Lower bounds from smaller clusters, for charges (+4, +1, −2, −3) of masses (∞, 1, 1, 1) in a plane

Four point charges move in a continuous plane, with H = Σ pᵢ²/2mᵢ + Σᵢ<ⱼ qᵢqⱼ/rᵢⱼ and ħ = 1. Particles 1 to 4 have charges +4, +1, −2, −3 and masses ∞, 1, 1, 1. E is the bottom of the spectrum. Labels such as 13 name groups of particles. Bound E by splitting H.

Bounds are rounded outwards (lower ones down, upper ones up). Gaps, and percentages of them, come from the printed numbers.

If H is split into pieces, E is at least the sum of their ground energies. An attraction −g/r with kinetic energy νk²/2, where the momentum k is conjugate to the separation, has the ground energy −2g²/ν. An isolated pair has ν = 1/mᵢ + 1/mⱼ:
attracting pairs | g | ν | energy alone
13 | 8 | 1 | −128
14 | 12 | 1 | −288
23 | 2 | 2 | −4
24 | 3 | 2 | −9

Drop the repulsions (12, 34) and divide each particle's kinetic energy equally among its attractions. Rounded down, the pairs get ν₁₃ = ν₁₄ = 0.5; ν₂₃ = ν₂₄ = 1, so E ≥ −2[64/0.5 + 144/0.5 + 4/1 + 9/1] = −858.0. Better, particle 2 gives 0.4 to 23 and 0.6 to 24; 3 gives all to 13; 4 gives all to 14. Then ν₁₃ = ν₁₄ = 1; ν₂₃ = 0.4; ν₂₄ = 0.6, and E ≥ −2[64/1 + 144/1 + 4/0.4 + 9/0.6] = −466.0.

Any combination Σcₙpₙ with cⱼ − cᵢ = 1 (and c₁ = 0) is conjugate to the separation of i and j. A semidefinite program picks
k₁₃ = 0.07p₂ + p₃, ν₁₃ = 0.976
k₁₄ = 0.07p₂ + p₄, ν₁₄ = 0.988
k₂₃ = −0.81p₂ + 0.19p₃ − 0.01p₄, ν₂₃ = 0.54
k₂₄ = −0.9p₂ − 0.02p₃ + 0.1p₄, ν₂₄ = 0.771
To three decimals, Σνk² is 0.988p₂² + 0.996p₃² + 0.996p₄² − 0.002p₂·p₃ + 0.008p₂·p₄ − 0.005p₃·p₄, and twice the kinetic energy is p₂² + p₃² + p₄². Unrounded, the latter minus the former is positive semidefinite. So E ≥ −2[64/0.976 + 144/0.988 + 4/0.54 + 9/0.771] ≥ −460.9.

A triple can also keep part of a repulsion. Each takes a positive part of the kinetic form, which fixes its three ν (rounded here, with their shares of the isolated values; the rest of each is spent in triples that lack that pair). Its energy is at least inf (hφ)/φ for its Hamiltonian h and any φ > 0 (Barta). Here log φ is a polynomial of 255 terms in compactified distances, and Bernstein expansions verify the infimum. With optimized shares:
134: potential −7.44/r₁₃ − 10.56/r₁₄ + 6/r₃₄, with ν₁₃ = 0.8815 (88%), ν₁₄ = 0.8762 (88%), ν₃₄ = 1.7279 (86%). Its pair 14 alone would have −254.5, and the triple is above −271.37.
123: potential −0.56/r₁₃ − 2/r₂₃ + 1.2/r₁₂, with ν₁₃ = 0.1171 (12%), ν₂₃ = 1.0472 (52%), ν₁₂ = 0.5766 (58%). Its pair 23 alone would have −7.64, and the triple is above −7.79.
124: potential −1.44/r₁₄ − 3/r₂₄ + 2.8/r₁₂, with ν₁₄ = 0.1238 (12%), ν₂₄ = 0.7302 (37%), ν₁₂ = 0.3812 (38%). Its pair 14 alone would have −33.50, and the triple is above −34.31.
No attraction goes to 234. So E ≥ −271.37 − 7.79 − 34.31 ≥ −313.5.

From above, 200 correlated Gaussians give E ≤ −310.0, in ball arithmetic. Relative to that energy:
pieces | E ≥ | gap | seconds
pairs, equal shares | −858.0 | 177% | –
pairs, tuned shares | −466.0 | 50% | –
pairs, mixed momenta | −460.9 | 49% | 0.03
triples | −313.5 | 1.1% | 120
Thus −313.5 ≤ E ≤ −310.0, from the row for triples. Triples close 98% of the gap that pairs leave.

The rest is uncertified. The triples' own trial energies add up to −311.5, so up to about 57% of their gap comes from bounding them, and the rest from the splitting. With the repulsions dropped, the best triples would give about −454. In the Gaussian state the repulsion is 12.8 (12) and 76.2 (34), or 59% of the pairs' gap of 150.9. Each triple's mean in that state exceeds its bound. The last column is the loss, relative to |E|, of the best splitting without that triple and its copies.
triple | mean | excess, over all copies | loss without it
134 | −269.91 | 1.46 | 34%
123 | −6.76 | 1.03 | 1.4%
124 | −33.42 | 0.89 | 5.0%

The relaxations' optimal ⟨1/r⟩, beside the Gaussian state's:
pairs | coupling | pairs' optimum | triples' optimum | Gaussians
12 | +4 | dropped | 3.8 | 3.21
13 | −8 | 32.8 | 18 | 18.0
14 | −12 | 48.6 | 46 | 45.7
23 | −2 | 14.8 | 4.8 | 3.40
24 | −3 | 15.6 | 4.3 | 3.27
34 | +6 | dropped | 12 | 12.7